O(3) quantum rotors on the kagome bilayer

Each site of the infinite kagome bilayer (one layer directly above the other) has a unit vector n with 3 components, whose squared angular momentum L² has levels l(l + 1). A site has 4 in-plane bonds and 1 interlayer bond.
H = ½ Σ L_i² − 3 Σ_in-plane n_i·n_j − ¾ Σ_interlayer n_i·n_j.
Bound the ground-state energy per site, e.

Bounds are rounded outwards (lower ones down, upper ones up). Gaps come from the printed bounds.

Write the coupling as −(51/8)n·γn, where the matrix γ has 4/17 on in-plane bonds and 1/17 on interlayer bonds. Then −1 ≤ γ ≤ 1, and dropping L² gives e ≥ −51/8. Next give each bond the share |γ_ij| of its ends' kinetic energy. Its ground state is rotation invariant, and there it is |γ_ij| times the pendulum L² − (51/4) cos θ, with cos θ = n_i·n_j, which is tridiagonal on the zonal harmonics C_l, since cos θ C_l = ((l + 1)C_(l+1) + l C_(l−1))/(2l + 1). Its off-diagonal entries are negative, so putting any positive numbers in place of the C_l bounds it by the least ratio of a row's value to its C_l. Successive ratios C_l/C_(l−1) = 0.644, 0.426, 0.293, 0.211, 0.186, 1, 1, … give at least −8.224. The shares add up to ½ per site, so e ≥ −4.112.

Completing a square gives L_i² ≥ div F_i − F_i² for any tangent field F_i. For a matrix B = b(γ), let F_i be the part of (Bn)_i tangent to the sphere, and s = n_i·(Bn)_i. Then L_i² ≥ 2(B_ii − s) + s² − (Bn)_i², and s² − 2s ≥ −1. What is left of H is a quadratic form in unit vectors, which its extreme eigenvalue bounds, so
e ≥ tr b − 1/2 − ½ max(b² + (51/4)γ),
with the trace taken per site and the maximum over −1 ≤ γ ≤ 1. Closed walks, with steps u = 4/17 and v = 1/17, give tr γ² = 4u² + v² = 65/289, tr γ³ = 4u³ = 256/4913, tr γ⁴ = 28u⁴ + 24u²v² + v⁴ ≈ 0.0904, tr γ⁵ = 60u⁵ + 40u³v² ≈ 0.0451 and tr γ⁶ = 264u⁶ + 420u⁴v² + 60u²v⁴ + v⁶ ≈ 0.0493, while tr γ = 0.
b = 2.82 − 2.26γ has tr b = 2.82 and b² + (51/4)γ = 7.9524 + 0.0036γ + 5.1076γ² ≤ 13.064, so e ≥ −4.212.
b = 3.54 − 2.13γ − 1.16γ² has tr b ≈ 3.27910 and b² + (51/4)γ = 12.5316 − 2.3304γ − 3.6759γ² + 4.9416γ³ + 1.3456γ⁴ ≤ 12.818, so e ≥ −3.630.
b = 3.57 − 1.86γ − 0.97γ² − 0.59γ³ has tr b ≈ 3.32109 and b² + (51/4)γ = 12.7449 − 0.5304γ − 3.4662γ² − 0.6042γ³ + 3.1357γ⁴ + 1.1446γ⁵ + 0.3481γ⁶ ≤ 12.773, so e ≥ −3.566.
The spherical model's b = √(12.75 − (51/4)γ) has tr b ≥ 3.4284 by Gauss quadrature, so e ≥ −3.447, which is the spin-wave energy less 1/2.

From above, independent rotors with |ψ|² = exp(κ cos θ) have ⟨cos θ⟩ = m(κ) = coth κ − 1/κ and energy ¼κm − (51/8)m². At κ = 6.6, m = 0.8485 and e ≤ −3.189. The bound from a Jastrow state, |ψ|² = exp(−0.4 × potential energy), is only −0.922.

The table collects the lower bounds, by the degree of b. Gaps to −3.189 are relative to the best trial state's zero-point energy, −3.189 + 51/8 = 3.186.
method | e ≥ | gap | seconds
single bonds | −4.112 | 29% | –
degree 1 | −4.212 | 32% | 0.005
degree 2 | −3.630 | 14% | 0.008
degree 3 | −3.566 | 12% | 0.008
degree 5 | −3.476 | 9.0% | 0.03
degree 8 | −3.453 | 8.3% | 0.08
square root | −3.447 | 8.1% | 0.1
So −3.447 ≤ e ≤ −3.189. Second-order perturbation theory gives −(2 × 9 + 1/2 × 9/16)/6 ≈ −3.047, above a trial state. Spin waves give −51/8 + 3.428 ≈ −2.95, above a trial state.

With the coupling scaled, and the better lower bound's gap relative to the size of the upper bound:
factor | e ≥ (bonds) | e ≥ (square root) | e ≤ | state | gap
1/8 | −0.188 | −0.085 | −0.041 | Jastrow | 107%
1/4 | −0.603 | −0.380 | −0.219 | product | 74%
1/2 | −1.665 | −1.264 | −1.054 | product | 20%
2 | −9.44 | −8.41 | −8.08 | product | 4.1%
4 | −20.72 | −19.15 | −18.73 | product | 2.2%
16 | −92.19 | −88.79 | −88.09 | product | 0.79%